Can H₄³⁺ as a square hold together at any size?

Nuclei 1–4, each of charge 1, are fixed in order around a square of side a about the origin of the xy plane, with 1 on the x axis. An electron in ℝ³, at distances r₁, …, r₄ from them, has H = −½Δ − 1/r₁ − 1/r₂ − 1/r₃ − 1/r₄ in atomic units. Does its ground energy E(a), plus the nuclear repulsion, ever fall below hydrogen's −0.5? If the charges are multiplied by t, below which t* does some size fall under the scaled atom's −0.5t²?

Bounds are rounded outwards (lower ones down, upper ones up), with coefficients of −1/a² rounded up and sizes after "up to" rounded down. The gap comes from the printed bounds.

The point group D₄h makes all 4 sites equivalent. The repulsion is u/a with u = 4/1 + 2/1.41, which with exact distances is between 5.41 and 5.42. So H₄³⁺ can be bound only where B = a(−0.5 − E) exceeds u.

Large a. For any vector field F, ‖∇ψ + Fψ‖² ≥ 0 shows that E is above the least value of W = potential + ½div F − ½F². Take F radial, of size Z(1 − r²/(0.5a)²), within 0.5a of each nucleus Z, and zero elsewhere. There the other charges Z′, at distances xa, attract by at most Φ/a + Gr/a², with Φ = Σ Z′/x and G = Σ Z′/(x(x − 0.5)). So W ≥ −Z²/2 − Φ/a − Gr/a² + (Z²r²/2 − 2Zr)/(0.5a)². Minimizing over r leaves −Z²/2 − Φ/a − (2 + 0.25G/Z)²/(0.5a²). Outside, W is harmonic, and it jumps up on leaving a sphere, so it is no lower. With exact distances and Φ and G rounded up, E is above this:
site 1: Φ = 2/1 + 1/1.41 ≈ 2.71 and G = 2/(1×0.5) + 1/(1.41×0.914) ≈ 4.78, giving −0.5 − 2.71/a − 20.5/a².

Small a. E rises with a (Lieb–Simon) from the united atom's −8, so B ≤ u up to a = 5.41/7.5 ≥ 0.72. Birman–Schwinger floors carry that on. They keep 6 shells of Sturmians a site, and overstate the attraction by giving all later shells the next one's strength, 1/7:
E(0.72) ≥ −4.12 covers a ≤ 5.41/3.62, so up to 1.4.
E(1.4) ≥ −2.76 covers a ≤ 5.41/2.26, so up to 2.3.
E(2.3) ≥ −1.95 covers a ≤ 5.41/1.45, so up to 3.7.
E(3.7) ≥ −1.39 covers a ≤ 5.41/0.89, so up to 6.
E(6) ≥ −1.08 covers a ≤ 5.41/0.58, so up to 9.3.
From 9.3 on, the large-a formula gives B ≤ 5.0 ≤ 5.41. So no size of this H₄³⁺ is bound. With 1, 2, 3 and 4 shells the steps only get to 1.9, 3.5, 5.2 and 6.8. It takes 5 steps with 6 shells (70 ms) and 5 steps with 8 shells (0.1 s).

Charges times t, at size a/t, have t² times the energy and t³ times the repulsion, so t* = sup B/u. (Below it the cluster beats one atom and bare nuclei, though it may still break up in other ways.) The floors below use 20 shells, or where starred Neumann bracketing with a sphere around each nucleus. Between rows E rises, and a²E lies above its chord, being a minimum of functions linear in a. That gives a ceiling on B throughout the stretch from the row before. The last column, from Gaussians, is uncertified.
a | E ≥ | B ≤ | B ≤, throughout | B ≈
0.5 | −4.923 | 2.22 | 2.47 | 2.21
1 | −3.404 | 2.91 | 2.91 | 2.90
1.5 | −2.622 | 3.19 | 3.19 | 3.18
2 | −2.145 | 3.29 | 3.29 | 3.29
2.5 | −1.825 | 3.32 | 3.32 | 3.31
3 | −1.595 | 3.29 | 3.32 | 3.28
4 | −1.291 | 3.17 | 3.29 | 3.16
5 | −1.105 | 3.03 | 3.17 | 3.01
6 | −0.9849 | 2.91 | 3.03 | 2.89
8 | −0.8515 | 2.82 | 2.94 | 2.76
10 | −0.7827 | 2.83 | 2.88 | 2.72
12 | −0.7409 | 2.90 | 2.92 | 2.71
15 | −0.7030 | 3.05 | 3.08 | 2.71
20 | −0.6717 | 3.44 | 3.49 | 2.71
25 | −0.6400* | 3.50 | 3.62 | 2.71
Beyond 25, the large-a formula gives B ≤ 3.53. At a = 2.5 a Sturmian trial function has E ≤ −1.823, so B reaches 3.3. The ceiling 3.62 comes from 20 ≤ a ≤ 25, where B is really about 2.71, so most of the slack there is in the floors. So 3.3/5.42 ≤ t* ≤ 3.62/5.41, or t* is in [0.608, 0.670], a gap of 10% of the lower end.